Exactly solvable pieces for the spin-2 Heisenberg model on a modulated honeycomb lattice, J = (1, 2/3, 3/4)

Spins 2 sit on an infinite honeycomb lattice with a periodic pattern of couplings. Its 2D cell has four sites (A1, A2, B1, B2), and A2(−1,0) is A2 shifted by (−1,0) cells. Each cell's six bonds form three symmetry classes:
class 1, J₁ = 1: A1–A2, A1–A2(−1,0) (making chains)
class 2, J₂ = 2/3: B1–B2, B1–B2(−1,0) (making chains)
class 3, J₃ = 3/4: A1–B1, A2–B2(0,1) (making dimers)
H = Σ J Sᵢ·Sⱼ counts each bond once, with ħ = 1. Bound the ground-state energy per site, e.

Decimal bounds are rounded outwards (lower ones down, upper ones up). Gaps and percentages come from the printed numbers.

Let cₖ be the mean of ⟨S·S⟩ over class k. The classes have 1/2, 1/2 and 1/2 bonds per site, so e = (1/2)c₁ + (1/3)c₂ + (3/8)c₃. An operator inequality on a small piece, averaged over its symmetry copies, constrains c₁, c₂ and c₃ in any state. Minimizing e under such constraints gives a lower bound. A piece's sites are numbered as listed, and a sum of spins shares its letter with its quantum number.

Single bonds allow −6 ≤ c₁, c₂, c₃ ≤ 4, so e ≥ −29/4, with the optimum c = (−6, −6, −6).

Stars.
(a) On the two-arm star {B1, B2, B2(−1,0)}, K = S₂+S₃ and T = S₁+K give S₁·K = (1/2)T(T+1) − (1/2)K(K+1) − 3, with minimum −10 at (K, T) = (4, 2) (next −8 at (3, 1), then −7 at (4, 3)). Its two bonds of class 2 give 2c₂ ≥ −10, which the last optimum's −12 violates.
(b) On the three-arm star {A1, A2, B1, A2(−1,0)}, K = S₂+S₃+S₄ and T = S₁+K give S₁·K = (1/2)T(T+1) − (1/2)K(K+1) − 3, with minimum −14 at (K, T) = (6, 4) (next −12 at (5, 3), then −10 at (4, 2)). Its bonds 1–2, 1–4 (class 1) and 1–3 (class 3) give 2c₁ + c₃ ≥ −14, which the last optimum's −18 violates.
(c) The three-arm star {B1, A1, B2, B2(−1,0)} has the levels of (b). Its bonds 1–3, 1–4 (class 2) and 1–2 (class 3) give 2c₂ + c₃ ≥ −14, which the last optimum's −18 violates.
By (a), (b) and (c), e = (1/24)(2c₂) + (1/4)(2c₁ + c₃) + (1/8)(2c₂ + c₃) ≥ −5/12 − 7/2 − 7/4 = −17/3, now at c = (−5, −5, −4).

Trial states give upper bounds.
Put A2 and B1 down and A1 and B2 up in every cell. Then 2 of 2, 2 of 2 and 2 of 2 bonds are antiparallel, so c = (−4, −4, −4) and e ≤ −29/6 < −4.8333.
On each antiparallel bond, with i up and j down, now apply exp(−2iθ SˣᵢSʸⱼ), and write s = sin θ, u = cos θ. These gates commute, and a partner of spin S shortens a site's mean spin by u^(2S). Summing 2S over a site's partners gives m = 12. With g = uᵐ⁻¹, a gated bond's ⟨S·S⟩ is multiplied by gᵢgⱼ + s(gᵢ + gⱼ):
  c₁ = −4u²² − 8su¹¹
  c₂ = −4u²² − 8su¹¹
  c₃ = −4u²² − 8su¹¹
At s = 0.09, c ≈ (−4.3462, −4.3462, −4.3462) and e ≤ −5.2516.

Each row keeps the pieces above it, except in the last column. Gaps run from the exact fractions above to the −5.2516 of the gated state, relative to its magnitude.
pieces added | inequalities kept for these pieces (the strongest for each left side) | e ≥ | gap | e ≥ from these and single bonds
single bonds | 6 | −7.2500 | 38% | −7.2500
stars | 6 | −5.6667 | 7.9% | −5.6667
Of the inequalities kept in all rows together, three aren't printed above, as no bound in the table needs them.

So −5.6667 ≤ e ≤ −5.2516. The gated state leaves slack 1.3076 in (a), 0.9614 in (b) and 0.9614 in (c). Multiplied by 1/24, 1/4 and 1/8, that is 13%, 58% and 29% of the gap of 0.4151. With e ≤ −5.2516, the inequalities above force c₁ ≤ −3.336; −5.000 ≤ c₂ ≤ −3.004; c₃ ≤ −1.559.

Varying J₂ alone needs no new inequality. The bound is then a broken line:
J₂ | optimal c | e ≥
0 to 1/2 | (−4, −4, −6) | −17/4 − 2J₂
1/2 to 2 | (−5, −5, −4) | −4 − (5/2)J₂